15 strictly correlated electrons in an exponential cloud with a Gaussian core

In continuous three-dimensional space, 15 electrons have a density ρ that is the sum of a part ∝ exp(−r²), holding 3, and a part ∝ exp(−0.4r), holding 12. Pairs at distance d repel with w = 1/d. V is the least mean repulsion of any plan, a joint distribution of the 15 positions with density ρ.

Bounds on V and on integrals are rounded outwards (lower ones down, upper ones up), and percentages come from the printed numbers unless stated otherwise. The tangent's constant term is rounded down.

For a closed-form bound, project each position stereographically to a unit vector X in four dimensions, with r = 3.3 on the equator. Then 1/d = cc′/|X − X′| for c² = 6.6/(10.89 + r²). By its tangent in |X − X′|² near 1.45², 1/|X − X′| is at least 0.7064 + 0.328 X·X′. The pair sums are squares of Σc and ΣcX less self-terms, and a mean square is at least the squared mean. With ∫ρc ≥ 6.631, ∫ρc² ≤ 3.533 and |∫ρcX| ≥ 0.38, this gives V ≥ ½[0.7064(6.631² − 3.533) + 0.328(0.38² − 3.533)] ≥ 13.7.

Upper bounds. The mean number N(r) within r is 1, 2, … at r = 0.859, 1.23, 1.69, 2.56, 3.50, 4.32, 5.09, 5.87, 6.69, 7.57, 8.58, 9.80, 11.4, 14.0. Cut ρ into 1500 thin shells of equal weight, deal them into 100 equally likely configurations, optimize each one's angles and rotate it at random. Placing electrons at N(r) = t, 1 + t, 2 + t, … for 0 < t < 1 gives V ≤ 15.0101, the zigzag t, 2 − t, 2 + t, 4 − t, 4 + t, … gives 14.9517, and annealing the deal gives 14.9436 (8 s).

Lower bounds. Suppose w ≥ g = u(r) + u(r′) + Σ_{l≤L} K_l(r, r′) P_l(cos θ) at all radii and mutual angles θ, where each kernel K_l is positive semidefinite. Summed over all pairs and self-pairs, its term is a sum of squared multipole moments, which average at least those of ρ (zero for l > 0). So V ≥ 14∫ρu + ½∬ρρK₀ − ½Σ∫ρK_l(r, r). A semidefinite program finds g in 20 radial splines, and interval arithmetic checks it everywhere, lowering it slightly where needed. Gaps to the best plan are relative to its repulsion:
L | unknowns | V ≥ | gap | time | g at r = r′ = 5.5
0 | 210 | 11.9930 | 20% | 5 s | 0.091
1 | 420 | 14.5679 | 2.5% | 12 s | 0.128 + 0.052 cos θ
2 | 630 | 14.8700 | 0.49% | 12 s | 0.138 + 0.067 cos θ + 0.020 P₂
3 | 840 | 14.9311 | 0.084% | 18 s | 0.145 + 0.079 cos θ + 0.033 P₂ + 0.009 P₃
4 | 1050 | 14.9313 | 0.082% | 20 s | 0.145 + 0.079 cos θ + 0.033 P₂ + 0.009 P₃
Terms of g under 0.0005 in size are left out.

So 14.9313 ≤ V ≤ 14.9436. What follows is uncertified. In the best plan, multipole fluctuations account for 3% of the unrounded gap (l = 0), 5% (l = 1), 10% (l = 2) and 9% (l = 3). The rest is any other l, w − g on the plan's pairs, and discretization.

The bound's derivative approximates the Kantorovich potential v = δV/δρ; a trap −v would balance the repulsion. The last three columns are averages over the best plan, for an electron at r and for the count within r:
r | N(r) | ρ | v − v(19) | r² × outward force | distance to nearest neighbour | count's variance
0.46 | 0.20 | 0.46 | 3.39 | 0.11 | 1.7 | 0.2
0.69 | 0.60 | 0.36 | 3.26 | 0.31 | 1.6 | 0.2
1.3 | 2.18 | 0.12 | 2.83 | 1.17 | 1.7 | 0.5
2.2 | 3.65 | 0.017 | 2.28 | 2.53 | 2.3 | 0.3
3.7 | 5.23 | 0.0070 | 1.67 | 4.45 | 3.4 | 0.2
4.9 | 6.75 | 0.0043 | 1.34 | 5.73 | 4.3 | 0.5
6.1 | 8.29 | 0.0027 | 1.08 | 7.00 | 5.3 | 0.3
7.4 | 9.81 | 0.0016 | 0.863 | 8.22 | 6.3 | 0.3
9 | 11.37 | 0.00083 | 0.651 | 9.45 | 7.7 | 0.3
11 | 12.78 | 0.00038 | 0.449 | 10.57 | 9.3 | 0.2
16 | 14.44 | 5.1×10⁻⁵ | 0.124 | 12.51 | 12 | 0.2
19 | 14.77 | 1.5×10⁻⁵ | 0 | 13.07 | 15 | 0.2

How closely the rounded series for g follow w at r = r′ = 5.5:
θ | w | L = 1 | L = 2 | L = 4
15° | 0.696 | 0.178 | 0.221 | 0.258
30° | 0.351 | 0.173 | 0.209 | 0.237
45° | 0.238 | 0.165 | 0.190 | 0.208
60° | 0.182 | 0.154 | 0.169 | 0.176
75° | 0.149 | 0.141 | 0.147 | 0.149
90° | 0.129 | 0.128 | 0.128 | 0.129
105° | 0.115 | 0.115 | 0.113 | 0.114
120° | 0.105 | 0.102 | 0.102 | 0.105
150° | 0.094 | 0.083 | 0.092 | 0.094
180° | 0.091 | 0.076 | 0.091 | 0.090

Each program's dual is a relaxed pair distribution. In any plan 15 + 2⟨Σ_{i<j} P_l(cos θ)⟩ is a mean square, but these distributions need to keep it nonnegative only for l ≤ L:
l | L = 1 | L = 2 | L = 4 | plan
1 | 0.3 | 0.2 | 0.1 | 0.04
2 | −82 | 1.1 | 1.6 | 1.9
3 | 34 | −62 | 6 | 6
4 | 79 | 84 | 10 | 6
5 | −6 | −5 | 27 | 20
6 | −28 | 54 | 20 | 20